Ground state of 4 logarithmic charges on the interval (−1, 1) beside 3 fixed charges

4 classical unit charges move on the interval (−1, 1), with the pair energy −ln|x − x′|. Each also has the energy U(x) = −(1/2) ln|x + 1| − ln|x| − 5 ln|x − 1|, from a charge 1/2 fixed at −1, a charge 1 fixed at 0 and a charge 5 fixed at 1. Find the lowest energy E₀, and how many charges lie on each side of 0.

Bounds, including the cost of any other n, are rounded outwards (lower ones down, upper ones up). Gaps come from the printed bounds.

With the order fixed, and the number n of charges left of 0, every term is convex, so the energy lies above its tangent plane and a stationary point is that sector's minimum. Following Stieltjes, let y = Π(x − x_i). The force on x_i from the other mobile charges is y″/(2y′), and must equal U′ = −(1/2)/(x + 1) − 1/x − 5/(x − 1). So (x³ − x)y″ + (13x² + 9x − 2)y′ vanishes at all 4 zeros of y, and is a multiple of y. The leading power fixes the factor as 64x + λ, with λ still free.

Moving 64xy to the left leaves a tridiagonal eigenvalue problem for λ:
1 ↦ −64x
x ↦ −51x² + 9x − 2
x² ↦ −36x³ + 18x² − 6x
x³ ↦ −19x⁴ + 27x³ − 12x²
x⁴ ↦ 36x⁴ − 20x³
The leading minors of λ minus this matrix, by the three-term recursion, are
λ
λ² − 9λ − 128
λ³ − 27λ² − 272λ + 2304
λ⁴ − 54λ³ + 25λ² + 13536λ − 6912
λ⁵ − 90λ⁴ + 1589λ³ + 22896λ² − 390848λ − 626688

The last has 5 real roots. Each gives a y with a different n, as isolating its zeros in interval arithmetic shows, so every sector is covered. Σx and E use the unrounded zeros.
λ | Σx | zeros | n | E, at least
−14.795 | −2.673 | −0.966, −0.827, −0.591, −0.289 | 4 | 1.798063
−1.488 | −1.973 | −0.96, −0.793, −0.501, 0.281 | 3 | 1.9467
14.433 | −1.135 | −0.949, −0.726, 0.14, 0.4 | 2 | 4.8873
34.214 | −0.094 | −0.92, 0.082, 0.255, 0.49 | 1 | 11.1717
57.636 | 1.139 | 0.054, 0.175, 0.349, 0.561 | 0 | 21.5788
Each sector attains its E, so 1.798063 ≤ E₀ ≤ 1.798064, with n = 4. Any other n costs at least 0.14 more. For n = 4, y ≈ x⁴ + 2.673x³ + 2.548x² + 1.010x + 0.1365.

Cluster bounds, for comparison. Averaging over all subsets of m charges, E is 12/(m(m − 1)) times the mean energy of a subset in the weaker field tU, with t = (m − 1)/3. The same equation gives a subset's minimum. The last column is the gap per pair, relative to the unit coupling.
m | t | best positions | minimum | factor | lower bound | gap
2 | 1/3 | −0.944, −0.387 | −0.17035 | 6 | −1.023 | 47%
3 | 2/3 | −0.959, −0.72, −0.323 | 0.44486 | 2 | 0.889 | 15%